Magnetization curves of an Ising model on the checkerboard lattice, with J₁, J₂, J₂′, J₃ and J₅′

The infinite checkerboard lattice consists of the integer points (x, y) with x + y odd, with metric R² = x² + y². Only symmetries that also keep the grid of points with x and y both even count. Each site has a spin σ = ±1, and H = Σ J σᵢσⱼ, counting each pair once, with couplings labelled by symmetry class.

class | R² | example | pairs per site
1 | 2 | (1,0) to (0,1) | 2
2 | 4 | (−1,0) to (1,0) | 1
2′ | 4 | (0,1) to (2,1) | 1
3 | 8 | (−1,0) to (1,2) | 2
5′ | 16 | (0,1) to (4,1) | 1

Bound the least energy per site E₀ at each magnetization M from 0 to 1, for (J₁, J₂, J₂′, J₃, J₅′) = (12, −7, 5, 2, 1), (4, 1, 1, 1, −2) and (10, 5, 4, 1, −1).

With spatial averages M = ⟨σ⟩ and C = ⟨σᵢσⱼ⟩, the energy per site is E = 2J₁C₁ + J₂C₂ + J₂′C₂′ + 2J₃C₃ + J₅′C₅′. An inequality that holds in every state of a small cluster can be averaged over all the cluster's symmetry images. That makes it a linear constraint on these moments in any configuration, periodic or not. Below, a, b, c, … are the values on a cluster's sites, in order, and brackets give the classes of their pairs. Coexisting domains of two structures attain the chord between their points (M, E). Kanamori's method proves a chord to be E₀ by writing E minus the chord as a sum of nonnegative terms.

For (12, −7, 5, 2, 1), E = 24C₁ − 7C₂ + 5C₂′ + 4C₃ + C₅′. A search of periodic cells suggests these structures, with moments (M, C₁, C₂, C₂′, C₃, C₅′):
I: σ = −1 only where x ≡ 0 mod 2 (2-site cell); (0, −1, 1, 1, 1, 1); E = −21
II: σ = −1 only where y ≡ 0, 2 mod 6 (6-site cell); (1/3, −1/3, 1, 1/3, 1/3, 1/3); E = −35/3
III: σ = −1 only where y ≡ 0 mod 4 (4-site cell); (1/2, 0, 1, 0, 0, 1); E = −6
IV: σ = −1 only where y ≡ 0 mod 6 (6-site cell); (2/3, 1/3, 1, 1/3, 1/3, 1/3); E = 13/3
V: σ = +1 everywhere; (1, 1, 1, 1, 1, 1); E = 27

On the pair a (1,0), b (0,1) [in class 1], L₁ = ⟨(1−a)(1−b)⟩ = 1 − 2M + C₁ ≥ 0.
On the right triangle a (−1,0), b (1,0), c (1,2) [ab in class 2; bc in 2′; ac in 3], ⟨(a−b+c)²⟩ = 3 − 2C₂ − 2C₂′ + 2C₃ ≥ 1, as the sum is odd, so L₂ = 1 − C₂ − C₂′ + C₃ ≥ 0.
On the square a (1,0), b (0,1), c (2,1), d (1,2) [ab, ac, bd, cd in 1; ad, bc in 2′], ⟨(a+b+c+d−1)²⟩ = 5 − 8M + 8C₁ + 4C₂′ ≥ 1, so L₃ = 1 − 2M + 2C₁ + C₂′ ≥ 0.
On a (1,0), b (3,0), c (0,1), d (4,1), e (1,2), f (3,2), add these lines, whose means follow the arrows:
  −(a + b + e + f) − 2(c + d) → −8M
  2(ac + bd + ce + df) → 8C₁
  −2(ab + ef) → −4C₂
  af + be → 2C₃
  2cd → 2C₅′
Over 2⁶ states the least sum is −8, so L₄ = 4 − 4M + 4C₁ − 2C₂ + C₃ + C₅′ ≥ 0.
Chord I–II is exact, as E − (28M − 21) = 4L₁ + 3L₂ + 8L₃ + L₄ + 2(1 − C₂) ≥ 0.
On a (−1,0), b (1,0), c (−2,1), d (0,1), e (2,1), f (1,2), add:
  −2(a + c + d + e + f) → −10M
  2ac + ad + be + df + ef → 6C₁
  −2ab → −2C₂
  cd + de → 2C₂′
  af → C₃
  ce → C₅′
  cf − bc → 0, in a further class 4, with R² = 10
Over 2⁶ states the least sum is −6, so L₅ = 6 − 10M + 6C₁ − 2C₂ + 2C₂′ + C₃ + C₅′ ≥ 0.
Chord II–III is exact, as E − (34M − 23) = 6L₁ + 3L₂ + 6L₃ + L₅ + 2(1 − C₂) ≥ 0.
On (−1,0), (1,2) [in class 3], L₆ = ⟨(1−a)(1−b)⟩ = 1 − 2M + C₃ ≥ 0.
On a (1,−2), b (−2,−1), c (0,−1), d (2,−1), e (1,0), f (−2,1), g (0,1), k (2,1), l (1,2), add:
  −3(b + c + d + f + g + k) − 6(a + e + l) → −36M
  4(ac + gl) + 3(ad + kl) + ce + de + eg + ek → 18C₁
  −2bf − 4dk − 6cg → −12C₂
  5(cd + gk) + 3(bc + fg) + 2(ae + el) → 20C₂′
  −2(bg + cf) − 4(ck + dg) → −12C₃
  2al + bd + fk → 4C₅′
  2(ab + fl) + be + ef − (ak + dl) − 2(ag + cl) → 0, in class 4
Over 2⁹ states the least sum is −26, so L₇ = 13 − 18M + 9C₁ − 6C₂ + 10C₂′ − 6C₃ + 2C₅′ ≥ 0.
Chord III–IV is exact, as E − (62M − 37) = (39/2)L₁ + 7L₆ + (1/2)L₇ + 4(1 − C₂) ≥ 0.
On (0,1), (4,1) [in class 5′], L₈ = ⟨(1−a)(1−b)⟩ = 1 − 2M + C₅′ ≥ 0.
On (0,1), (2,1) [in class 2′], L₉ = ⟨(1−a)(1−b)⟩ = 1 − 2M + C₂′ ≥ 0.
Chord IV–V is exact, as E − (68M − 41) = 24L₁ + 4L₆ + L₈ + 5L₉ + 7(1 − C₂) ≥ 0.

So in a field, with energy E − hM, M = 0 for 0 < h < 28, M = 1/3 for 28 < h < 34, M = 1/2 for 34 < h < 62, M = 2/3 for 62 < h < 68 and M = 1 for h > 68. A linear program at fixed M also bounds E₀, starting from the range that the one-site moment leaves each term alone (Fréchet's inequalities). The table gives its bound at the M of I, II, III and IV as larger clusters are admitted, and the worst gap there, relative to the 21 by which I beats a random arrangement with the same M, which has E = 0.

M | 0 | 1/3 | 1/2 | 2/3 | gap
each term alone (Fréchet) | −41 | −55/3 | −7 | 13/3 | 95%
plus L on ≤ 3 sites | −41 | −55/3 | −7 | 13/3 | 95%
plus L on ≤ 4 sites | −23 | −37/3 | −7 | 13/3 | 9.5%
plus L on ≤ 6 sites | −21 | −35/3 | −6 | 13/3 | 0
plus L on ≤ 9 sites | −21 | −35/3 | −6 | 13/3 | 0

For (4, 1, 1, 1, −2), E = 8C₁ + C₂ + C₂′ + 2C₃ − 2C₅′. The candidates are:
I: M = 0, E = −6
VI: σ = −1 only where y ≡ 0 mod 3 (6-site cell); (1/3, −1/3, 1/3, 1/3, −1/3, 1/3); E = −10/3
VII: σ = −1 only where y ≡ 1 mod 4 (4-site cell); (1/2, 0, 0, 1, 0, 1); E = −1
VIII: σ = −1 only at (1,0), with periods (4,0), (0,4) (8-site 2×2 cell); (3/4, 1/2, 1/2, 1/2, 1/2, 1); E = 4
V: M = 1, E = 10

On the square a (0,−1), b (−1,0), c (1,0), d (0,1) [ab, ac, bd, cd in 1; ad, bc in 2], ⟨(a+b+c+d−1)²⟩ = 5 − 8M + 8C₁ + 4C₂ ≥ 1, so L₁₀ = 1 − 2M + 2C₁ + C₂ ≥ 0.
On a (−2,−1), b (2,−1), c (−1,0), d (0,1), e (1,2), add:
  −(a + c + d + e) → −4M
  2ac + cd + de → 4C₁
  ad + ce → 2C₃
  −2ab → −2C₅′
  be − bc → 0, in class 4
Over 2⁵ states the least sum is −4, so L₁₁ = 2 − 2M + 2C₁ + C₃ − C₅′ ≥ 0.
Chord I–VI is exact, as E − (8M − 6) = L₃ + L₁₀ + 2L₁₁ ≥ 0.
On a (0,−1), b (−1,0), c (−2,1), d (0,1), e (2,1), f (1,2), add:
  −2(a + b + c + d + f) → −10M
  2bc + ab + bd + df + ef → 6C₁
  ad → C₂
  cd → C₂′
  ac + bf → 2C₃
  −2ce → −2C₅′
  af − be → 0, in class 4
Over 2⁶ states the least sum is −6, so L₁₂ = 6 − 10M + 6C₁ + C₂ + C₂′ + 2C₃ − 2C₅′ ≥ 0.
Chord VI–VII is exact, as E − (14M − 8) = 2L₁ + L₁₂ ≥ 0.
On a (1,−2), b (0,−1), c (2,−1), d (−1,0), e (1,0), f (−2,1), g (0,1), k (2,1), l (−1,2), m (1,2), add:
  −(a + f) − 4(k + m) − 5(b + c + d + e + g + l) → −40M
  2(ek + gm + km) + ab + ac + bd + be + ce + df + dg + eg + fl + gl → 16C₁
  bg + ck + de + lm → 4C₂
  bc + dl + em + gk → 4C₂′
  bk + cg + dm + el → 4C₃
  −3(am + fk) → −6C₅′
  bl + cd − (ag + ef) → 0, in class 4
  cl − af → 0, in a further class 6, with R² = 18
Over 2¹⁰ states the least sum is −22, so L₁₃ = 11 − 20M + 8C₁ + 2C₂ + 2C₂′ + 2C₃ − 3C₅′ ≥ 0.
Chord VII–VIII is exact, as E − (20M − 11) = 4L₁ + L₆ + (1/2)L₁₃ + (1/2)(1 − C₅′) ≥ 0.
On (−1,0), (1,0) [in class 2], L₁₄ = ⟨(1−a)(1−b)⟩ = 1 − 2M + C₂ ≥ 0.
Chord VIII–V is exact, as E − (24M − 14) = 8L₁ + 2L₆ + L₉ + L₁₄ + 2(1 − C₅′) ≥ 0.
So M = 0 for 0 < h < 8, M = 1/3 for 8 < h < 14, M = 1/2 for 14 < h < 20, M = 3/4 for 20 < h < 24 and M = 1 for h > 24. At M = 0 the linear program's bound, with Fréchet's inequalities always kept, drops from −6 to −352/49 without L₃, −8 without L₁₀ and −22/3 without L₁₁. No other single L matters there.

For (10, 5, 4, 1, −1), E = 20C₁ + 5C₂ + 4C₂′ + 2C₃ − C₅′. The candidates are:
I: M = 0, E = −10
VI: M = 1/3, E = −14/3
IX: σ = −1 only at (0,1), with periods (2,2), (2,−2) (4-site √2×√2 cell); (1/2, 0, 0, 0, 1, 1); E = 1
X: σ = −1 only where 2x − y ≡ 0 mod 5 (10-site √5×√5 cell); (3/5, 1/5, 1/5, 1/5, 1/5, 1/5); E = 6
XI: σ = −1 only where 3x + y ≡ 1 mod 12 (12-site cell); (2/3, 1/3, 1/3, 1/3, 1/3, 2/3); E = 29/3
VIII: M = 3/4, E = 29/2
V: M = 1, E = 30

On a (0,−1), b (−1,0), c (1,0), d (−2,1), e (0,1), f (2,1), g (1,2), add:
  −(a + b + c + e + f + g) → −6M
  2(ce + cf + eg + fg) + ab + ac + be → 11C₁
  ae + bc → 2C₂
  2(cg + ef) − de → 3C₂′
  af + bg → 2C₃
  −df → −C₅′
  ag + bf − (cd + dg) → 0, in class 4
Over 2⁷ states the least sum is −5, so L₁₅ = 5 − 6M + 11C₁ + 2C₂ + 3C₂′ + 2C₃ − C₅′ ≥ 0.
Chord I–VI is exact, as E − (16M − 10) = (1/5)L₂ + (9/5)L₃ + (18/5)L₁₀ + (1/5)L₁₁ + (4/5)L₁₅ ≥ 0.
On a (−1,0), b (1,0), c (−2,1), d (0,1), e (2,1), f (−1,2), g (1,2), add:
  −3(c + e) − 6(a + b + d + f + g) → −36M
  2(ac + ad + bd + be + cf + df + dg + eg) → 16C₁
  2(ab + fg) → 4C₂
  2(af + bg) + cd + de → 6C₂′
  2(ag + bf) → 4C₃
  −2ce → −2C₅′
Over 2⁷ states the least sum is −16, so L₁₆ = 8 − 18M + 8C₁ + 2C₂ + 3C₂′ + 2C₃ − C₅′ ≥ 0.
Chord VI–IX is exact, as E − (34M − 16) = 4L₁ + L₃ + 3L₁₀ + L₁₆ ≥ 0.
Chord IX–X is exact, as E − (50M − 24) = 12L₁ + L₉ + 3L₁₄ + L₁₆ ≥ 0.
On a (0,−1), b (−1,0), c (1,0), d (−2,1), e (0,1), f (2,1), g (−1,2), k (1,2), add:
  −4(d + f) − 8(a + e) − 9(b + c + g + k) → −60M
  3(bd + cf + dg + fk) + 2(ab + ac + be + ce + eg + ek) → 24C₁
  2(ae + bc + gk) → 6C₂
  3(bg + ck) + de + ef → 8C₂′
  2(bk + cg) + ad + af → 6C₃
  −4df → −4C₅′
  2(ag + ak) − (bf + cd + dk + fg) → 0, in class 4
Over 2⁸ states the least sum is −28, so L₁₇ = 14 − 30M + 12C₁ + 3C₂ + 4C₂′ + 3C₃ − 2C₅′ ≥ 0.
Chord X–XI is exact, as E − (55M − 27) = 14L₁ + (1/2)L₆ + 2L₉ + (7/2)L₁₄ + (1/2)L₁₇ ≥ 0.
On a cluster of 10 sites, optimized weights (not listed), checked on all 2¹⁰ states, give L₁₈ = 11 − 22M + 8C₁ + 2C₂ + 3C₂′ + 2C₃ − 2C₅′ ≥ 0.
Chord XI–VIII is exact, as E − (58M − 29) = 16L₁ + L₆ + (5/2)L₉ + 4L₁₄ + (1/2)L₁₈ ≥ 0.
Chord VIII–V is exact, as E − (62M − 32) = 20L₁ + 2L₆ + 4L₉ + 5L₁₄ + (1 − C₅′) ≥ 0.
So M = 0 for 0 < h < 16, M = 1/3 for 16 < h < 34, M = 1/2 for 34 < h < 50, M = 3/5 for 50 < h < 55, M = 2/3 for 55 < h < 58, M = 3/4 for 58 < h < 62 and M = 1 for h > 62. At M = 0 the linear program's bound drops from −10 to −458/45 without L₃, −158/11 without L₁₀ and −12 without L₁₅. No other single L matters there.

The searches whose results were kept took 1 s.